Bounds on the charge gap of benzocyclooctatetraene in the Hubbard model

The molecule is C₁₂H₁₀, with the SMILES C1=CC=Cc2ccccc2C=C1. Its 12 carbons, numbered in that order, have one π orbital each, and the 13 bonds are 1–2–…–12, 1–12 and 5–10. The Hamiltonian is H = −t Σ hᵢⱼ + U Σ nᵢ↑nᵢ↓, where hᵢⱼ = Σσ (c†ᵢσ cⱼσ + h.c.) hops along a bond. Here t = 1 and U = 2, so energies are in units of t.

E(N) is the lowest energy of this finite lattice model with N π electrons and any spin. We bound Δ = E(13) + E(11) − 2E(12), the model's ionization energy less its electron affinity.

Bounds are rounded outwards (lower ones down, upper ones up). Differences and percentages come from the printed numbers.

The Hückel levels are ±2.2831, ±1.7519, ±1.5140, ±1.2514, ±0.9164 and ±0.1440, so 12 free electrons close a shell below a gap of 0.2880. Atom by atom, the frontier orbitals are (0.35, 0.35, −0.30, −0.39, 0.24, 0.18, −0.21, −0.21, 0.18, 0.24, −0.39, −0.30) at −0.1440 and (0.35, −0.35, −0.30, 0.39, 0.24, −0.18, −0.21, 0.21, 0.18, −0.24, −0.39, 0.30) at 0.1440. The graph is bipartite, so particle–hole symmetry gives E(13) = E(11) + 2.

energy | N = 11 | N = 12 | N = 13 | second difference
free electrons | −15.5776 | −15.7216 | −15.5776 | 0.2880
least interaction energy | 0 | 0 | 2 | 2
best determinant found (upper bounds) | −10.583 | −9.909 | −8.583 | 0.652
Lanczos vector (upper bounds) | −11.323 | −10.657 | −9.323 | 0.668

The Lanczos vectors have spins 1/2, 0 and 1/2. To prove Δ > 0, lower bounds on E(11) and E(13) must add up to more than 2×(−10.657) = −21.314. For each N we minimize ⟨H⟩ over moments for which ⟨A†B⟩ is a positive semidefinite matrix and ⟨A†(Σnᵢ − N)⟩ = 0, averaging over the symmetry (1↔2, 3↔12, 4↔11, 5↔10, 6↔9, 7↔8), and verify the dual solution in interval arithmetic. For N = 11 and 13 every multiplet has a member with total Sᶻ = ½, so that is fixed too. Rung 0 draws A and B from 1, cᵢσ, nᵢ, nᵢ↑nᵢ↓, cᵢ↑cᵢ↓ and the spins Sᵢ, and each later rung adds a family, all together with adjoints, spin-rotated images and i ↔ j.

rung | added | most moments | seconds | E(11) ≥ | E(12) ≥ | E(13) ≥ | Δ ≥ | Δ ≤
0 | – | 468 | 0.8 | −15.578 | −15.722 | −13.578 | −7.842 | 10.798
1 | nᵢ↓cᵢ↑ on the 12 atoms | 672 | 1.3 | −11.989 | −11.331 | −9.989 | −0.664 | 2.016
2 | Sᶻᵢcⱼ↑ + S⁻ᵢcⱼ↓ on the 13 bonds | 1522 | 7.7 | −11.663 | −10.957 | −9.663 | −0.012 | 1.268
3 | Sᶻᵢcₖ↑ + S⁻ᵢcₖ↓ on the 16 pairs i, k two bonds apart | 3421 | 61 | −11.565 | −10.874 | −9.565 | 0.184 | 1.102

Rung 3 is the first to prove Δ > 0. By the last, 12 electrons are favoured over both 11 and 13 for every chemical potential between −10.657 + 11.565 = 0.908 and −9.565 + 10.657 = 1.092. The last brackets on the three energies are 0.242, 0.217 and 0.242 wide, which makes that on Δ 0.918 wide, or 137% of the trial states' |Δ|.

Rung 2 gives these bounds when it is told less about the sector.

rung 2 with | E(11) ≥ | E(12) ≥ | E(13) ≥ | Δ ≥ | Δ ≤
no condition on Sᶻ | −11.732 | −10.957 | −9.732 | −0.150 | 1.268
only ⟨Σnᵢ⟩ = N | −11.732 | −10.957 | −9.732 | −0.150 | 1.268

These are some of the last rung's uncertified moments, with the symmetry-averaged trial states' in brackets.

moment | N = 11 | N = 12 | N = 13
⟨n₁⟩ | 0.896 (0.884) | 1.000 (1.000) | 1.104 (1.116)
⟨n₃⟩ | 0.907 (0.902) | 1.000 (1.000) | 1.093 (1.098)
⟨n₄⟩ | 0.888 (0.874) | 1.000 (1.000) | 1.112 (1.126)
⟨n₅⟩ | 0.930 (0.937) | 1.000 (1.000) | 1.070 (1.063)
⟨n₆⟩ | 0.941 (0.955) | 1.000 (1.000) | 1.059 (1.045)
⟨n₇⟩ | 0.938 (0.948) | 1.000 (1.000) | 1.062 (1.052)
Σ⟨nᵢ↑nᵢ↓⟩ | 1.564 (1.754) | 1.948 (2.068) | 2.564 (2.755)

For other values of U rung 2 gives:

U | E(11) | E(12) | E(13) | Δ ≥ | trial Δ | Δ ≤
1 | [−13.384, −13.263] | [−13.081, −12.955] | [−12.384, −12.263] | 0.142 | 0.384 | 0.636
4 | [−9.312, −8.516] | [−7.944, −7.364] | [−5.312, −4.516] | 0.104 | 1.696 | 2.856
8 | [−6.957, −5.819] | [−4.845, −4.203] | [1.043, 2.181] | 2.492 | 4.768 | 6.052
16 | [−5.210, −4.098] | [−2.603, −2.187] | [10.790, 11.902] | 9.954 | 12.178 | 13.010